A particle in an octomino

· · A · ·
B C D E F
G · · · H

A to H are unit squares. Bound the lowest eigenvalue λ of the continuum −∇² in the lettered region, with ψ = 0 on its walls. Which shared edges matter most to the lower bound?

Bounds are rounded outwards (lower ones down, upper ones up). Gaps, losses and percentages come from the printed bounds.

Enlarging the region lowers λ, so the enclosing 5×3 box gives λ ≥ π²(1/25 + 1/9) ≥ 1.491. Rounding it into a disc of the same area 8 also lowers it (Faber–Krahn), so λ ≥ 2.4048²π/8 ≥ 2.271. Along a wall-to-wall chord of length ℓ, the kinetic energy is at least π²/ℓ² per unit probability. Summed over the axis-parallel chords through a point, 1/ℓ² is 1/25 + 1/4 = 29/100 in B, D and F; 1/25 + 1 = 26/25 in C and E; 1/4 + 1 = 5/4 in A, G and H. So λ ≥ 29π²/100 ≥ 2.862.

The inscribed 5×1 rectangle BCDEF gives λ ≤ 26π²/25 ≤ 10.27. A better trial state mixes the normalized ground states of four rectangles, each extended by zero: u₁ on BCDEF (5×1, level 10.27), u₂ on AD (1×2, level 12.34), u₃ on BG (1×2, level 12.34) and u₄ on FH (1×2, level 12.34). Where they overlap, (∫uᵢuⱼ, ∫∇uᵢ·∇uⱼ) is (0.338, 0.970) for u₁u₂; (0.104, 0.300) for u₁u₃ and u₁u₄. These are rounded to the safe side, and ψ = 5u₁ + 3u₂ + u₃ + u₄ has ∫ψ² ≥ 48.22 and ∫|∇ψ|² ≤ 427.59, so λ ≤ 8.868.

Hersch's method gives each shared edge its own number p, and adds p∫ψ² over that edge to the energy on one side and −p∫ψ² on the other, which changes nothing in total. Each square then separates into intervals with these Robin coefficients at their ends (∞ at walls), and λ is at least the lowest square's level. The table gives each interval's two coefficients and its ground state, with rounded constants and coordinates measured within the square, and adds up the exact levels, each rounded down.

square | x ends: ground state | y ends: ground state | level ≥
A | (∞, ∞): sin(πx) | (−1.7, ∞): sinh(1.55(1−y)) | 9.86 − 2.42 = 7.44
B | (∞, 0): sin(πx/2) | (1.7, ∞): sin(2.22(1−y)) | 2.46 + 4.94 = 7.40
C | (0, −1.5): cosh(1.62x) | (∞, ∞): sin(πy) | −2.64 + 9.86 = 7.22
D | (1.5, 1.5): cos(1.54x − 0.77) | (∞, 1.7): sin(2.22y) | 2.37 + 4.94 = 7.31
E | (−1.5, 0): cosh(1.62(1−x)) | (∞, ∞): sin(πy) | −2.64 + 9.86 = 7.22
F | (0, ∞): cos(πx/2) | (1.7, ∞): sin(2.22(1−y)) | 2.46 + 4.94 = 7.40
G | (∞, ∞): sin(πx) | (∞, −1.7): sinh(1.55y) | 9.86 − 2.42 = 7.44
H | (∞, ∞): sin(πx) | (∞, −1.7): sinh(1.55y) | 9.86 − 2.42 = 7.44

Hence λ ≥ 7.22, set by C and E. Subdividing tightens this. Each row below uses the optimal p on its grid for the lower bound, and Rayleigh–Ritz with piecewise biquadratic functions for the upper one. Graded parts grow as 1:3:5:… from both ends.

parts per side | numbers p | functions | lower | upper | gap/upper | time
1 | 7 | 15 | 7.32 | 8.23 | 11% | 5 ms
2 equal | 46 | 93 | 7.44 | 8.09 | 8.0% | 10 ms
4 equal | 220 | 441 | 7.69 | 8.02 | 4.1% | 20 ms
8 equal | 952 | 1905 | 7.84 | 7.99 | 1.9% | 60 ms
8 graded | 952 | 1905 | 7.910 | 7.977 | 0.84% | 60 ms
16 graded | 3952 | 7905 | 7.954 | 7.974 | 0.25% | 0.3 s

The certificate's 7.22 closes 85% of the gap between the chords' 2.862 and the upper bound 7.974.

The undivided squares give 7.327 with optimal p. Here one edge at a time is held at p = 0, a plain Neumann cut, and the others are re-optimized.

edge | size of its best p | λ ≥ | loss
A–D | 1.73 | 5.499 | 1.828
C–D or D–E | 1.48 | 6.319 | 1.008
B–G or F–H | 1.73 | 7.029 | 0.298
B–C or E–F | 0.06 | 7.324 | 0.003